Temple's bound with a proved gap for a 16-site piece of the square lattice in the Hubbard model

The sites, with one orbital each, lie on a square grid:

 1   2   3   4   5   6
         7   8   9  10  11
                12      13
                14  15  16

The 19 nearest-neighbour bonds are 1–2–3–4–5–6, 7–8–9–10–11, 14–15–16, 3–7, 4–8, 5–9, 6–10, 9–12, 11–13, 12–14 and 13–16. The Hamiltonian is H = −t Σ hᵢⱼ + U Σ nᵢ↑nᵢ↓, where hᵢⱼ = Σσ (c†ᵢσ cⱼσ + h.c.) hops along a bond. Here t = 1 and U = 8, so energies are in units of t.

With five electrons and total spin 3/2, this finite lattice model has 24,752 multiplets, with energies E₀ ≤ E₁ ≤ …. We bound E₀ from both sides, using only products of the Hamiltonian with vectors.

Bounds are rounded outwards: lower ones (including Temple's ρ) down, and upper ones (the mean energies) up. Differences and percentages come from the printed numbers.

Temple's inequality says that a state with mean energy m and variance σ² gives E₀ ≥ m − σ²/(ρ − m), provided that m < ρ ≤ E₁. It follows from ⟨(H − E₀)(H − ρ)⟩ ≥ 0. A Ritz value for E₁ is an upper bound, so it can't serve as ρ. But the repulsion is positive, so no level Eⱼ falls as U grows, and at U = 0 all are known. The one-electron levels are ±2.7714, ±2.0263, ±1.6997, ±1.4774, ±1.0990, ±0.8638, ±0.3883 and ±0.1924. Listing their occupations from the lowest up, the free quartets begin:

level | occupations | energy
E₀ | 2111 | −10.7462
E₁ | 21101 | −10.3678
E₂ | 21011 | −10.1455
E₃ | 211001 | −10.1326
E₄ | 1211 | −10.0011
E₅ | 210101 | −9.9103
E₆ | 20111 | −9.8189
E₇ | 1121 | −9.6745
E₈ | 2110001 | −9.6571
E₉ | 12101 | −9.6227
E₁₀ | 201101 | −9.5837
E₁₁ | 210011 | −9.5319
E₁₂ | 21100001 | −9.4612

The free E₁ gives ρ = −10.368, but at U = 8 the best trial state has m = −9.937141, which is above it. So start from E₁₂ ≥ −9.462 and raise U in steps, with the start and the steps planned from the numerical low spectrum up to the final U. Eⱼ ≥ x means that at most j levels lie below x, so finding i of them in a window under x leaves at most j − i below the window, there and at all larger U. Residuals verify each value to 10⁻⁴ (0.6 s in all, without the planning).

U | known | eigenvalues found below that | conclusion
0.2 | E₁₂ ≥ −9.462 | −9.4709, −9.5292, −9.5716, −9.6030, −9.6212 | E₇ ≥ −9.622
0.95 | E₇ ≥ −9.622 | −9.6325, −9.6569 | E₅ ≥ −9.657
1.7 | E₅ ≥ −9.657 | −9.6641, −9.7296, −9.8102 | E₂ ≥ −9.811
3.5 | E₂ ≥ −9.811 | −9.8163 | E₁ ≥ −9.817

So ρ = −9.817 is valid at U = 8, whereas such a chain from E₁₀ or E₁₁ is estimated to end near −9.86 or −9.84. The trial states are Lanczos vectors grown from the free ground quartet, which has Σ⟨nᵢ↑nᵢ↓⟩ = 0.0001 + 0.0020 + 0.0216 + 0.0295 + 0.0303 + 0.0112 + 0.0091 + 0.0287 + 0.0669 + 0.0284 + 0.0053 + 0.0105 + 0.0012 + 0.0026 + 0.0006 + 0.0004 = 0.2484, and so m ≈ −10.7462 + 8×0.2484. The tridiagonal matrix begins with −8.76, 1.65, −3.02, −0.27, −1.24 on its diagonal and 3.46, 2.56, 3.70, 4.75 beside it. Lehmann's bound is Temple's for the vector of the same Krylov space that makes it highest. Widths are shares of the 1.18 that m gains in all.

Lanczos steps | m ≥ E₀ | σ² | ρ − m | Temple | width | Lehmann | width
0 | −8.759 | 11.9 | −1.058 | no bound | – | no bound | –
1 | −9.802 | 0.547 | −0.015 | no bound | – | no bound | –
2 | −9.88783 | 0.1807 | 0.07083 | −12.44 | 216% | −11.93 | 173%
3 | −9.911 | 0.0710 | 0.094 | −10.67 | 64% | −10.42 | 43%
4 | −9.924 | 0.0375 | 0.107 | −10.28 | 30% | −10.13 | 17%
6 | −9.9334 | 0.01076 | 0.1164 | −10.026 | 7.8% | −9.979 | 3.9%
8 | −9.936 | 0.00351 | 0.119 | −9.966 | 2.5% | −9.950 | 1.2%
10 | −9.9367 | 0.00106 | 0.1197 | −9.9456 | 0.75% | −9.9407 | 0.34%
12 | −9.93699 | 0.000448 | 0.11999 | −9.9408 | 0.32% | −9.9384 | 0.12%
15 | −9.937107 | 0.000105 | 0.120107 | −9.93799 | 0.075% | −9.93744 | 0.028%
20 | −9.937141 | 0.000014 | 0.120141 | −9.93726 | 0.010% | −9.937176 | 0.0030%

Taking E₀ ≈ −9.937141, after six steps the upper bound is off by 0.0037 and Temple's by 0.089. The inequality allows the admixed states to sit at ρ, 0.120 above E₀, while their typical excitation energy σ²/(m − E₀) is 0.01076/0.0037 ≈ 2.9. The numerical E₁ ≈ −9.555 in place of ρ would narrow Temple's last bracket by a factor of 3.18. Temple's last bound is −9.93726, and Lehmann's best gives −9.937176 ≤ E₀ ≤ −9.937141. This quartet is nondegenerate, with the next at least 0.120141 higher.